Boundary terms in a cluster bound for the Hubbard model on a branched chain with three sites per cell at n = 1

Spin-½ electrons move on an infinite one-dimensional lattice with sites A, B and C in each cell. Each cell's bonds, with the far end's cell offset in brackets, are of three types:
  α: A–B
  β: A–C
  γ: B–B(1)
Coordination numbers are 2 for A, 3 for B, and 1 for C.

  H = −Σ_bonds t T_ij + Σ_sites (U/2) q_i²,

with T_ij = Σ_σ (c†_iσ c_jσ + h.c.) and q_i = n_i − 1. Here t = 1 and U = 2. There is n = 1 electron per site, and e is the ground-state energy per site.

Take the cluster A0 B0 C0 A1 B1, with sites numbered 1 to 5 in that order. Sites are named by position, so B1 is site B of cell 1. Which equalities between the means of equivalent operators raise its lower bound on e most, starting from equal weights?

Bounds are rounded outwards (lower ones down, upper ones up). Gaps and percentages come from the printed numbers.

Averaging a ground state over the lattice's symmetries keeps its energy and gives equivalent terms equal means. So if a cluster operator h has the same total coefficient, for each type of term, as one cell of H, then 3e = ⟨h⟩, which is at least the lowest level λ of h over all sectors of particle number and Sᶻ. Particle–hole symmetry makes a chemical potential unnecessary. A cluster's means refer to the lowest state of h, or to a mixture if there are several. The cluster has the bonds α 12 45, β 13, γ 25. Equal weights give
  h = −0.5(T_12 + T_45) − (T_13 + T_25) + 0.5(q_1² + q_2² + q_4² + q_5²) + q_3²,
and e ≥ −1.0793. The largest sector has 100 states. Some of the means that should agree are (uncertified)
  q_1² 0.344, q_4² 0.110;
  T_12 0.490, T_45 0.735.

Upper bounds come from trial states. Uncorrelated sites, filled at random so as to minimize just the on-site terms, have energy 0. A Hartree–Fock state in a doubled cell (local spins up to 0.25, hardly any net spin) gives e ≤ −0.7584. Matrix-product states of bond dimension 16, 40 and 100 give e ≤ −0.8107, −0.8263 and −0.8298. A gap is the distance from a lower bound to −0.8298, relative to the energy 0.8298 gained over the uncorrelated sites.

If operators F and G are equivalent in the lattice, a multiple of F − G may be added to h, and the best one forces ⟨F⟩ = ⟨G⟩. We write S_i for the spin at i, X_ij = Σ_σ (c†_iσ c_jσ + h.c.)(n_i,−σ − ½), Y_ij = Σ_σ (c†_iσ c_jσ + h.c.)(n_i,−σ − n_j,−σ)² and S_ij = ½ c†_i σ c_j + h.c. (σ being the Pauli matrices). For the five types of operator whose means disagree most, among simple ones on up to three orbitals, imposing just the most violated relation gives
  q_1² T_25 − q_4² T_25, with mean 0.481: e ≥ −1.0452;
  T_45 − T_12, with mean 0.245: e ≥ −1.0749;
  q_1² − q_4², with mean 0.234: e ≥ −1.0495;
  Y_45 − Y_12, with mean 0.216: e ≥ −1.0741;
  q_1² T_45 − q_4² T_12, with mean 0.189: e ≥ −1.0519.
Each step below makes such trials and keeps the best, reoptimizing all coefficients. An arrow is a translation, and ~ another symmetry.
step | F | G | their sites | ⟨F⟩, ⟨G⟩ before | both after | lower bound | its rise as a share of the starting gap
1 | q_1² T_25 | q_4² T_25 | A0 B0 B1 ~ A1 B0 B1 | 0.591, 0.110 | 0.498 | −1.0452 | 14%
2 | T_45 | T_12 | A1 B1 → A0 B0 | 0.896, 0.496 | 0.625 | −1.0335 | 4.7%
3 | q_1² T_45 | q_4² T_12 | A0 A1 B1 ~ A1 A0 B0 | 0.207, 0.187 | 0.201 | −1.0332 | 0.1%
4 | S_2·S_15 | S_5·S_24 | B0 A0 B1 ~ B1 B0 A1 | −0.215, −0.226 | −0.219 | −1.0332 | 0%
5 | q_4² S_2·S_5 | q_1² S_2·S_5 | A1 B0 B1 ~ A0 B0 B1 | −0.104, −0.110 | −0.108 | −1.0329 | 0.1%
6 | X_15 | X_42 | A0 B1 ~ A1 B0 | 0.081, 0.073 | 0.080 | −1.0329 | 0%
7 | S_1·S_24 | S_4·S_15 | A0 B0 A1 ~ A1 A0 B1 | 0.025, 0.022 | 0.024 | −1.0329 | 0%

Steps 1, 3, 4, 5, 6 and 7 bring in operators that h did not contain. Rounded to three decimals, the final certificate adds to h
  0.185(q_1² T_25 − q_4² T_25) + 0.135(T_45 − T_12) + 0.084(q_1² T_45 − q_4² T_12) + 0.041(S_2·S_15 − S_5·S_24) + 0.24(q_4² S_2·S_5 − q_1² S_2·S_5) + 0.023(X_15 − X_42) + 0.013(S_1·S_24 − S_4·S_15).
With 0, 1, 2, … electrons the lowest levels are about 3.00, 0.95, −0.92, −2.14, −3.098, −3.099, −3.098, −2.14, −0.92, 0.95, 3.00. The proved minimum gives e ≥ −3.0987/3 = −1.0329.

Optimizing the weights of H's terms imposes 3 relations and gives −1.0332. Whole families, with P_ij = c†_i↑ c†_i↓ c_j↓ c_j↑ + h.c. and R_kij = c†_k↑ c†_k↓ (c_i↓ c_j↑ + c_j↓ c_i↑) + h.c., add to that:
family | more relations | lower bound | share of that gap closed
+ X_ij | 2 | −1.0329 | 0.1%
+ S_i·S_j | 2 | −1.0329 | 0.1%
+ P_ij | 2 | −1.0329 | 0.1%
+ q_k² S_i·S_j | 6 | −1.0330 | 0.1%
+ q_i q_j | 2 | −1.0330 | 0.1%
+ q_k² T_ij | 4 | −1.0330 | 0.1%
+ the families on up to two orbitals together | 11 | −1.0329 | 0.1%
+ the families on up to three orbitals together | 27 | −1.0329 | 0.1%
The single families' largest mismatches at the optimized weights are X_42 0.105 against X_15 0.074; S_4·S_5 −0.049 against S_1·S_2 −0.058; P_15 −0.011 against P_24 −0.017; q_4² S_2·S_5 −0.104 against q_1² S_2·S_5 −0.108; q_1 q_5 −0.011 against q_2 q_4 −0.017; q_1² T_25 0.528 against q_4² T_25 0.518.
The families S_k·S_ij, Y_ij, q_i² q_j², q_k T_ij and R_kij, with nine relations in all, gain next to nothing alone and have no row. The last row took 0.1 s from a warm start, and the seven chosen relations reach 100% of its gain over their starting point.

The gap 0.2031 of the best bound splits among the terms of H by the difference of their uncertified means:
term | coefficient per site | mean in the bound | in the best trial state | part of the gap
q_i² on A | 1/3 | 0.314 | 0.335 | 0.007
q_i² on B | 1/3 | 0.399 | 0.382 | −0.006
q_i² on C | 1/3 | 0.2858 | 0.2861 | 0.0001
T_ij on α bonds | −1/3 | 0.623 | 0.846 | −0.074
T_ij on β bonds | −1/3 | 1.706 | 1.611 | 0.032
T_ij on γ bonds | −1/3 | 1.768 | 1.035 | 0.244

Result: −1.0329 ≤ e ≤ −0.8298, a gap of 24%. The lower bound comes from step 7, as worked above. The best mean-field energy found, −0.7584, is too high by 0.0714 to 0.2745.